Extinction rate of a population with one-way infection and death by crowding

Each site of an infinite chain is empty (0) or holds a particle (1). Strings of adjacent sites change as follows:
1 → 0 at rate 1
10 → 11 at rate 0.5
111 → 101 at rate 0.5
Bound the gap α above the empty state: the supremum of the rates at which the mean particle number decays exponentially from every finite start.

Bounds are rounded outwards (lower ones down, upper ones up). Percentages come from the printed bounds.

Let [w] count the occurrences of a pattern w, with * for any site, and let a prime denote the expected rate of change. Empty sites can be eliminated, as in [10] = [1] − [11]. Then
[1]′ = −0.5[1] − 0.5[11] − 0.5[111]
[11]′ = 0.5[1] − 2.5[11] + 0.5[1*1] − 1.5[111]

Lower bounds. These equations need not close. It is enough to find a combination F, at least a multiple of the particle number, with F′ ≤ −γF in every finite configuration; then α ≥ γ.
- F = [1] has F′ = −0.5[1] − 0.5[11] − 0.5[111]. On the configurations 1, 11, 101, 111, 1001, 1011, 1101, 1111, −F′/F is 0.50, 0.75, 0.50, 1.00, 0.50, 0.67, 0.67, 1.13. In general −F′ − 0.5F = 0.5[11] + 0.5[111] ≥ 0, so α ≥ 0.5.
- F = 15[1] − 4[11] = 11[1] + 4[01] has F′ = −9.5[1] + 2.5[11] − 2[1*1] − 1.5[111]. On the configurations 1, 11, 101, 111, 1001, 1011, 1101, 1111, −F′/F is 0.63, 0.63, 0.70, 0.73, 0.63, 0.68, 0.68, 0.78. In general −F′ − 0.63F = 0.05[1] + 0.02[11] + 2[101] + 3.5[111] ≥ 0, so α ≥ 0.63.

Upper bounds. Ending the process once its particles span more than 3 sites only speeds the decay. The shapes 1, 11, 101, 111 then have the generator G = [[−1.5,0.5,0,0], [2,−2.5,0,0.5], [2,0,−3,0.5], [0,2,1.5,−4]]. The vector f = (17, 26, 20, 25) has −Gf = (12.5, 18.5, 13.5, 18) ≤ 0.736f, so α ≤ 0.736. Widths 2, 4, 6, 9, 12 with f optimized give 0.882, 0.676, 0.6533, 0.65026, 0.650141 (the last in 3 s).

An F with F′ ≥ −γF likewise gives α ≤ γ. Linear programs over the patterns up to each length, verified in integers, give:
length | α ≥ | α ≤ | seconds
1 | 0.500 | 1.50 | 0.2
2 | 0.633 | 0.814 | 0.2
3 | 0.6459 | 0.693 | 0.2
4 | 0.64991 | 0.662 | 0.2
5 | 0.650110 | 0.6538 | 0.3
6 | 0.650130 | 0.6514 | 0.6
8 | 0.650130 | 0.65027 | 18

So 0.650130 ≤ α ≤ 0.650141, a width of 0.0017% of the upper bound. Counts of single sites reach 77% of the upper bound.